Fermions at fillings 2/7, 1/2 and 3/4 of the lowest Landau level, with V₁ = 1, V₃ = 1 and V₅ = 0.1

Spin-polarized fermions on the infinite plane are confined to the lowest Landau level, with ν particles per flux quantum. A pair with relative angular momentum m costs Vₘ, with V₁ = 1, V₃ = 1 and V₅ = 0.1, and all others zero. We bound e, the least energy per particle, in this projected model.

Bounds are rounded outwards: lower ones down, and upper ones (the trial states' energies) up. Gaps and percentages come from the printed numbers.

The guiding centres Rⱼ have a structure factor s = ⟨|Σⱼ exp(ik·Rⱼ)|²⟩/N ≥ 0, averaged over angles and without the mean density's peak. Write x = k² and [f] = ∫s f exp(−x/2) dx. A particle has on average aₘ = 2ν − 2(−1)ᵐ + [Lₘ] ≥ 0 partners of relative angular momentum m, with Laguerre's Lₘ(x). The statistics make aₘ = 0 for even m. Pairs of holes can't be negative in number either, so aₘ ≥ 8 − 4/ν for odd m. With U = L₁ + L₃ + 0.1L₅ = 21/10 − (9/2)x + 2x² − (1/3)x³ + (1/48)x⁴ − (1/1200)x⁵, e = ½ΣVₘaₘ = 2.1ν + 2.1 + [U]/2. Since s ≥ 0, any W ≤ U has [W] ≤ [U]. A certificate is a W whose moment the constraints bound from below. Interval arithmetic proves each inequality for all x > 0.

Those are the pair constraints. For three-fermion operators O, ⟨O†O + OO†⟩ ≥ 0 gives matrix conditions on the same unknowns. T2 is for a pair with odd m and a hole with angular momentum j about it, up to some m + j. Its diagonal is aₘ/4 + [ψ] ≥ 1, where ψ = 2(i!/(i + l)!) xˡ Lᵢ⁽ˡ⁾(x)² exp(−x/2), i = min(m, j) and l = |m − j|. T1 is for three particles, up to some total angular momentum, and starts with 3a₁ + a₃ ≥ 16 − 16/(3ν).

ν = 2/7.
W = −1.35L₀ + 0.161L₁ − 0.573L₂ + 0.64L₃ − 0.217L₄ − 0.05L₆ = −1.389 + 0.233x − 0.705x²/2 + 1.228x³/6 − 0.967x⁴/24 + 0.3x⁵/120 − 0.05x⁶/720 ≤ U

x | 0.5 | 1 | 2.1 | 4 | 7.2 | 10 | 14.7
U | 0.310 | −0.713 | −1.246 | −0.753 | −11.17 | −51.23 | −290
W | −1.337 | −1.342 | −1.246 | −1.037 | −11.17 | −52.00 | −290

So [W] = −5.982 + 2.778ν + 0.161a₁ + 0.64a₃, and e ≥ 2.7 − 18159/7000 = 741/7000.

ν = 1/2. Use T2 for m = 1 and j = 2, with ψ = x(2 − x)² exp(−x/2). The optimum with pair constraints alone violates it, with a₁/4 + [ψ] = 0.702.
W = −1.98L₀ + 0.1925L₁ − 1.04L₂ + 0.34L₃ − 0.3L₄ − 0.03L₆ + 0.77ψ = −2.8175 + 2.2475x − 2.27x²/2 + 1.46x³/6 − 0.75x⁴/24 + 0.18x⁵/120 − 0.03x⁶/720 + 0.77ψ ≤ U

x | 0.5 | 1 | 1.5 | 2 | 4 | 8.5 | 15.4
U | 0.310 | −0.713 | −1.176 | −1.260 | −0.753 | −24.58 | −360
W | −1.274 | −1.024 | −1.190 | −1.371 | −1.382 | −24.62 | −362

So [W] = −6.995 + 5.635ν + 0.34a₃ + 0.77(a₁/4 + [ψ] − 1), and e ≥ 3.15 − 2.08875 = 1.06125.

ν = 3/4. Take W = U.

So [W] = −1.75 + (a₁ − 8/3) + (a₃ − 8/3) + 0.1(a₅ − 8/3), and e ≥ 3.675 − 0.875 = 2.8.

Upper bounds come from Hartree–Fock states. Uniform occupation gives 2νΣVₘ, and each density wave adds its direct energy less its exchange. Laughlin's 1/p state has aₘ = 0 for m < p, so its energy is at most the largest that the constraints then allow. Two crystals that converged poorly, and one with nearly the same aₘ as another, are left out.

State | ν = 2/7 | ν = 1/2 | ν = 3/4
uniform occupation | 1.200 | 2.100 | 3.150
stripes | 0.636 (period 5) | 1.626 (period 5.3) | 2.963 (period 5)
triangular Wigner crystal | 0.603 | – | 2.924 (of holes)
triangular crystal of 2-particle bubbles | 0.606 | 1.662 | 2.980 (of holes)
Laughlin fluid | 1.701 (1/3 with quasiholes) | – | –
triangular crystal of 3-particle bubbles | – | 1.699 | –
domains of Laughlin's 1/3 and 2/3 | – | 2.534 | –

Optimized lower bounds follow, first from the pair constraints up to a given m, and last with one group of them left out.

Constraints | ν = 2/7 | ν = 1/2 | ν = 3/4 | Time
m ≤ 5 | 0 | 0.703 | 2.800 | 0.02 s
m ≤ 7 | 0.106 | 0.992 | 2.800 | 0.03 s
m ≤ 11 | 0.125 | 0.997 | 2.805 | 0.04 s
m ≤ 15 | 0.134 | 0.999 | 2.809 | 0.06 s
m ≤ 19 | 0.136 | 0.999 | 2.809 | 0.07 s
pairs and T1 to 15 | 0.136 | 1.240 | 2.809 | 0.2 s
pairs and T2 to 4 | 0.136 | 1.135 | 2.809 | 0.09 s
pairs and T2 to 10 | 0.201 | 1.280 | 2.817 | 0.6 s
pairs and T1 to 15 and T2 to 16 | 0.242 | 1.342 | 2.834 | 1.9 s
m ≤ 19 without aₘ ≥ 0 | −0.495 | 0.914 | 2.809 | –
m ≤ 19 without hole pairs | – | – | 2.557 | –

With gaps relative to the best trial energy:
At ν = 2/7, 0.242 ≤ e ≤ 0.603 (60%); T1 and T2 close 23% of the gap that pairs leave.
At ν = 1/2, 1.342 ≤ e ≤ 1.626 (17%); T1 and T2 close 55% of the gap that pairs leave.
At ν = 3/4, 2.834 ≤ e ≤ 2.924 (3.1%); T1 and T2 close 22% of the gap that pairs leave.

The first amplitudes at the relaxations' optima are uncertified, and 0 means under 0.0005.

m | 1 | 3 | 5 | 7
ν = 2/7: aₘ with pair constraints | 0 | 0 | 2.73 | 3.58
with T1 and T2 | 0.23 | 0 | 2.54 | 2.02
in the best trial state | 0.14 | 0.88 | 1.83 | 1.72
ν = 1/2: aₘ with pair constraints | 1.50 | 0 | 5.03 | 1.84
with T1 and T2 | 1.58 | 0.78 | 3.25 | 1.80
in the best trial state | 1.67 | 1.38 | 1.99 | 2.41
ν = 3/4: aₘ with pair constraints | 2.67 | 2.67 | 2.87 | 4.42
with T1 and T2 | 2.67 | 2.67 | 3.35 | 3.44
in the best trial state | 2.69 | 2.84 | 3.14 | 3.26